An off-centre donor in a parabolic wire

The confinement has ω_x = 0.5 and ω_y = 0.5. In effective atomic units and without spin, H = ½p² + 0.125(x − 0.5)² + 0.125y² − 1/r. Enclose E, the lowest level with odd parity under y → −y and odd parity under z → −z, in the 3D continuum.

Bounds, including intermediate ones, are rounded outwards (lower ones down, upper ones up). Gaps and percentages come from the printed numbers.

Expanded, H = H₀ − 1/r with H₀ = ½p² + 0.125ρ² − 0.125x + 0.03125, where ρ² = x² + y². Its normal modes have Ω = 0.5 along x; Ω = 0.5 along y, with one quantum of 0.5 for the odd parity, and motion along z is free. So its spectrum in the sector starts at E₀ = 1.

Dropping the harmonic terms leaves the Coulomb level n = 3, so E ≥ −1/18. Giving 0.15p² to the attraction puts its level n = 3 at −(1/18)/0.3. Then H₀ − 0.15p² starts at 1·√0.7 ≥ 0.8366. Together, E ≥ 0.6514. From above, the trial function r² e^(−λr) with nℓ, abs(m) = 3d, 1 has ⟨H⟩ = 0.5λ² − (1/3)λ + 0.03125 + 1/λ², and λ = 1.3 gives E ≤ 1.0347.

To prove E ≥ ε, show that H − ε has no negative eigenvalue. For a share t of the kinetic energy, write H − ε = [t(p² + λ²)/2 − 1/r] + W. The bracket is diagonal in the Sturmians, which are Coulomb functions with the common exponent λ and ⟨1/r⟩ = 1. Its entries are tλn − 1, with n = radial nodes + ℓ + 1, so only the first few are negative. If W ≥ 0, then W ≥ WP(PWP)⁻¹PW for any projector P (Aronszajn), and with P on a few Sturmians that leaves a finite matrix. For one function φ, with w = ⟨s, Wφ⟩ on each Sturmian s, the determinant changes sign, so that one negative eigenvalue is lifted, if ⟨φ, Wφ⟩ + Σw²/(tλn − 1) < 0. Sturmians left out of a table have w = 0.

Take t = 0.181, λ = 1.5 and ε = 0.68. Then H₀ − 0.0905p² starts at 1·√0.819 ≥ 0.90498. That is at least ε + tλ²/2 = 0.883625, so W ≥ 0. For the single Sturmian φ with nℓ, abs(m) = 3d, 1,
  Wφ = [3.6855/r − 1.77375 + 0.125ρ² − 0.125x]φ.
The table has each operator's element between s and φ at λ = 1. By scaling, w is their sum with the weights −1.77375/1.5 = −1.1825, 0.125/1.5³ ≈ 0.037037 and −0.125/1.5² ≈ −0.055556, plus 3.6855 for s = φ.
s (nℓ, abs(m)) | overlap | ρ² | x | w | tλn − 1 | w²/(tλn − 1)
3d, 1 | 3 | 24 | 0 | 1.027 | −0.1855 | −5.686
4d, 1 | −√6/2 | −12√6 | 0 | 0.3596 | 0.086 | 1.504
4f, 2 | 0 | 0 | −2√6 | 0.2722 | 0.086 | 0.8615
5d, 1 | 0 | 24√21/7 | 0 | 0.5819 | 0.3575 | 0.9472
5f, 2 | 0 | 0 | √3 | −0.09623 | 0.3575 | 0.02590
5g, 1 | 0 | −30√14/7 | 0 | −0.5939 | 0.3575 | 0.9866
6d, 1 | 0 | −6√14/7 | 0 | −0.1188 | 0.629 | 0.02244
6g, 1 | 0 | 6√35/7 | 0 | 0.1878 | 0.629 | 0.05607
The last column and ⟨φ, Wφ⟩ = 1.027 add up to −0.26 < 0. That lifts the bracket's only negative entry, so E ≥ 0.68.

Now P takes all Sturmians with n ≤ N. The upper bound is Rayleigh–Ritz's in the same shells, with its own λ, and both are checked in interval arithmetic.
N | functions | λ | t | lower | upper | gap/binding | seconds, given λ
3 | 1 | 1.4 | 0.2 | 0.698 | 1.04 | 1.7 | 0.01
4 | 3 | 1.8 | 0.14 | 0.700 | 0.97 | 1.3 | 0.01
5 | 7 | 1.5 | 0.155 | 0.741 | 0.867 | 0.62 | 0.02
7 | 22 | 1.5 | 0.14 | 0.763 | 0.820 | 0.28 | 0.02
9 | 50 | 2 | 0.087 | 0.780 | 0.8056 | 0.13 | 0.02
12 | 125 | 2 | 0.082 | 0.7915 | 0.7991 | 0.037 | 0.06
16 | 308 | 2 | 0.081 | 0.79571 | 0.79697 | 0.0062 | 0.3
19 | 525 | 2 | 0.081 | 0.79637 | 0.79668 | 0.0015 | 1
The binding energy obeys 0.20332 ≤ E₀ − E ≤ 0.20363, and relative gaps use its lower end. The earlier lower bounds fall short of the best upper one by 419% (free atom), 71% (shared kinetic energy) and 57% (one-function projection). For a host like ZnSe (mass 0.16, permittivity 9) the energy unit is 53.8 meV, so this level lies about 10.9 meV below E₀.

Keeping only the lowest angular momenta, at N = 16 and the same λ, with t searched afresh:
max ℓ | its weight in ψ at N = 19 (uncertified) | lower | upper
2 | 0.6432 | 0.67 | 0.97
3 | 0.0309 | 0.713 | 0.94
4 | 0.2186 | 0.745 | 0.850
5 | 0.0130 | 0.755 | 0.841
6 | 0.0631 | 0.773 | 0.816

The best Ritz function's moments (uncertified), with the first trial's in brackets, are ⟨1/r⟩ ≈ 0.301 (0.433), ⟨x²⟩ ≈ 1.15 (1.18), ⟨y²⟩ ≈ 2.85 (3.55), ⟨z²⟩ ≈ 12.9 (3.55) and ⟨x⟩ ≈ 0.450 (0).

Other levels, bounded the same way:
sector | level | lower | upper | level − E ≥ | ≤
even in y, even in z | 1 | −0.30934 | −0.30931 | −1.10602 | −1.10568
even in y, odd in z | 1 | 0.24593 | 0.24608 | −0.55075 | −0.55029
odd in y, even in z | 1 | 0.55332 | 0.55333 | −0.24336 | −0.24304

Varying a factor on the confining frequencies:
factor | E₀ | binding at least | at most
0.3 | 0.3 | 0.14748 | 0.14750
0.7 | 0.7 | 0.18573 | 0.18606
1 | 1 | 0.20332 | 0.20363
1.4 | 1.4 | 0.2192 | 0.2231